Heat-bath dynamics of a lattice gas with excluded distances

Each site of an infinite chain is empty (0) or holds a particle (1). There may be no pair of particles at distance 2. A configuration's weight has a factor 2 for each particle and 3 for each pair of particles at distance 1. At rate 1 each site is redrawn given all the others. Bound the generator's gap Δ in equilibrium.

All bounds are rounded outwards (lower ones down, upper ones up). The percentage width comes from the printed bounds, as does the percentage after “at least”, which is rounded down.

Minus the generator is H = Σhᵢ, with projectors hᵢ = 1 − (conditional average over site i). In each context, with a dot for that site, the odds of 0:1 are
1:2 in 00·00
1:6 in 00·10 01·00
Elsewhere its value is forced.
The moves connect all fillings of 3 or more sites, so only constants are invariant.

Path coupling gives Δ ≥ κ if a one-site difference between two copies always heals faster, by κ, than it spreads. It spreads to a neighbour at the difference of that neighbour's two flip rates. The worst contexts, one for each net rate:
context | healing rate | spreading rates at offsets −2,−1,1,2 | net
1000·0001 | 1 | 0, 4/21, 4/21, 0 | 13/21
0000·0011 | 1 | 2/3, 4/21, 0, 0 | 1/7
0000·0001 | 1 | 2/3, 4/21, 4/21, 0 | −1/21
0000·0000 | 1 | 2/3, 4/21, 4/21, 2/3 | −5/7
0001·0010 | 1 | 6/7, 4/21, 0, 6/7 | −19/21
So it fails.

H² is H plus anticommutators, and only nearby ones can be negative. They obey {hᵢ,hⱼ} ≥ −c(hᵢ + hⱼ), with c the largest canonical correlation below 1 between the two sites, given the rest. The leading cases at each distance, one for each nonzero value:
context | joint weights | c²
00··00 | [[1,2], [2,12]] | 8²/(3·14·3·14) = 16/441
00·0·00 | [[1,2], [2,0]] | 4²/(3·2·3·2) = 4/9
00·0·10 | [[1,6], [2,0]] | 12²/(7·2·3·6) = 4/7
00·1·00 | [[1,6], [6,0]] | 36²/(7·6·7·6) = 36/49
So c ≤ 4/21 and 6/7 at distances 1 and 2: H² ≥ (1 − 2Σc)H has coefficient −23/21 and fails.

The transfer matrix on 00, 01, 10, 11 is [[1,2,0,0], [0,0,1,6], [1,0,0,0], [0,0,1,0]]. From x⁴ − x³ − 2x − 12 = 0 its top eigenvalue is 2.325, with left vector (1, 0.8602, 1.325, 2.220) and right (1, 0.6625, 0.4301, 0.1850). Unrounded, these give P(000) = 0.16864, P(001) = 0.22344, P(010) = 0.06240, P(011) = 0.16104, P(100) = 0.22344, P(110) = 0.16104.

Upper bounds. A test function Σₓe^(ikx)uₓ gives Δ ≤ f/S, its Dirichlet form over its variance, per site. Below, [w] is 1 where the string w occurs and 0 elsewhere. For u = [0] at k = π/2, f sums probability × rate × |change|² over one direction of each move that contributes: (1→0)1 0.161 × 1/7 × 1; 0(1→0)0 0.0624 × 1/3 × 1; 1(1→0) 0.161 × 1/7 × 1. S is the Fourier sum of the covariances at all distances, and both come from unrounded values. The best few distinct bounds from each length of string, with k the best multiple of π/2 or π/3 for each u:
u | mean | covariance at distance 0, 1, … | k | S | f | Δ ≤
[0] | 0.616 | 0.237, 0.0132, −0.148 | π/2 | 0.978 | 0.0668 | 0.0684
[00] | 0.392 | 0.238, 0.0149, −0.0812 | π/2 | 0.706 | 0.0876 | 0.125
[01] | 0.223 | 0.174, −0.0499, −0.0499 | π/2 | 0.526 | 0.0668 | 0.127
[001] | 0.223 | 0.174, −0.0499, −0.0499 | π/2 | 0.526 | 0.0668 | 0.127
[011] | 0.161 | 0.135, −0.0259, −0.0259 | π/2 | 0.346 | 0.0460 | 0.133
[0011] | 0.161 | 0.135, −0.0259, −0.0259, −0.0259 | π/2 | 0.346 | 0.0460 | 0.133
Optimizing u on 3, 4, 5, 7, 9 sites (2, 3, 6, 15, 40 parameters, 0.07 s) gives Δ ≤ 0.0638, 0.0638, 0.0474, 0.0471, 0.0470 at k = 23π/48.

Lower bounds. Let εₘ be the least nonzero level of m consecutive terms with the worst fixed boundary. Terms more than 2 apart commute, so their products are ≥ 0, and ‖h‖ ≤ 1. Squaring the block and adding its translates, as Knabe did, then gives Δ ≥ (mεₘ − 2²)/(m − 2), which no length below makes positive. A semidefinite program also finds a γ for which H² − γH splits into positive m-term pieces and positive distant products, so Δ ≥ γ.
m | largest matrix | εₘ ≥ | that boundary | unknowns in the program | γ | seconds
3 | 6 | 1/7 | 01…10 | 12 | fails (≈ −0.66) | 0.02
4 | 9 | 0.1494 | 00…00 | 43 | fails (≈ −0.63) | 0.02
5 | 15 | 0.1201 | 00…10 | 130 | fails (≈ −0.065) | 0.04
6 | 25 | 0.1071 | 00…00 | 371 | fails (≈ −0.054) | 0.08
7 | 40 | 0.0992 | 01…10 | 1020 | 0.0374 | 0.4
8 | 64 | 0.0928 | 00…00 | 2754 | 0.0438 | 4
9 | 104 | 0.0871 | 00…00 | 7344 | 0.0450 | 65

So 0.0450 ≤ Δ ≤ 0.0470, a width of 4.3% of the upper bound. The level ε₉ exceeds Δ by at least 85%.